4 particles with the inverse-cube repulsion 1/r³ in a periodic 2D cell

4 identical classical particles lie in a periodic cell of area 4, which is a 1 : √2 rectangle. They and their images interact by v(r) = 1/r³. Enclose e₀, the least value of the energy per particle e.

Bounds, including those on the frustration, are rounded outwards (lower ones down, upper ones up). Gaps come from the printed bounds.

The edges are 1.682, 2.378, and the wave exp(2πik·x) with indices (n₁ n₂) has k² = q/5.657, where q = 2n₁² + n₂². Take Ewald's split v = s + w with s = ∫ exp(−τr²) τ^(1/2) dτ/Γ(3/2) over τ > π, and let a hat denote the Fourier transform. Then e = b + ½ Σ s(r) + ½ Σ m ŵ(k). The first sum is over a particle's partners and images, averaged over particles, and the second over k ≠ 0, with m = |Σ exp(2πik·x)|²/16. The constant is b = [ŵ(0) − w(0)]/2 = 4.188790205. Both sums are nonnegative, so e₀ ≥ 4.188.

A Bravais lattice fits if its reciprocal basis has integer indices with determinant ±4. The best found are:
basis | q | first three r (partners) | ½ Σ s | ½ Σ m ŵ | e, at most
(1 2) (1 −2) | 6, 6 | 1.03 (4), 1.189 (2), 1.682 (2) | 0.171154629 | 0.110758856 | 4.47070369
(0 2) (2 1) | 4, 9 | 0.841 (2), 1.261 (4), 1.682 (2) | 0.3844 | 0.2130 | 4.787
(0 2) (2 0) | 4, 8 | 0.841 (2), 1.189 (2), 1.456 (4) | 0.387 | 0.214 | 4.790
(1 1) (1 −3) | 3, 11 | 0.728 (2), 1.394 (2), 1.456 (4) | 0.89 | 0.43 | 5.51
None of 304 numerical descents beats the first.

Following Delsarte and Yudin, move a function g(x) = Σ g_k cos(2πk·x)/4 from the first sum to the second. Both stay nonnegative if g lies below s summed over images and g_k ≥ −ŵ(k), and the bound rises by [g₀ − g(0)]/2. Linear programs find g, and Taylor bounds on boxes prove the inequality. Gaps are relative to the 0.282 between b and the upper bound. Unused waves have g_k = 0, so their ½ Σ m ŵ is dropped, which is listed for the best trial on the same scale. The relaxed (dual) optimum can give an unused wave an impossible m ≤ −0.002, and the first with k² < 5.5 is named.
q up to | waves | lower bound | gap | dropped | violated | seconds
1 | 2 | 4.302 | 60% | 39% | m(1 0) = −0.50 | 0.2
3 | 8 | 4.359 | 40% | 39% | – | 0.1
6 | 14 | 4.4576 | 4.6% | 4.6% | – | 0.05
12 | 30 | 4.4706124 | 0.032% | under 0.1% | – | 0.1 (second of two passes)
19 | 46 | 4.47069751 | 0.0022% | under 0.1% | – | 0.07
27 | 64 | 4.47070345 | 8.5×10⁻⁵% | under 0.1% | – | 0.07 (second of two passes)
So 4.47070345 ≤ e₀ ≤ 4.47070369. The smallest gaps also reflect the solver's tolerance, which tightens from row to row.

Some waves of the best certificate, with m averaged over those related by symmetry (uncertified; 0 means zero within the solvers' tolerance):
indices | number | q | k | ŵ | ŵ + g_k | m, relaxed | m, trial
(0 1) | 2 | 1 | 0.420 | 2.37 | 2.24 | 0 | 0
(1 0) | 2 | 2 | 0.595 | 0.943 | 0.499 | 0 | 0
(1 1) | 4 | 3 | 0.728 | 0.422 | 0.0020 | 0 | 0
(0 2) | 2 | 4 | 0.841 | 0.199 | 0.00088 | 0 | 0
(1 2) | 4 | 6 | 1.030 | 0.0489 | 0 | 1 | 1
(2 0) | 2 | 8 | 1.189 | 0.0129 | 0 | 1 | 1
(0 3) | 2 | 9 | 1.261 | 0.00672 | 0.0023 | 0 | 0
(2 1) | 4 | 9 | 1.261 | 0.00672 | 0.0014 | 0 | 0
(1 3) | 4 | 11 | 1.394 | 0.00188 | 0.00046 | 0 | 0

The infinite triangular crystal has e = 4.44637255. This cell provably frustrates it, by between 0.0243 and 0.0244 per particle.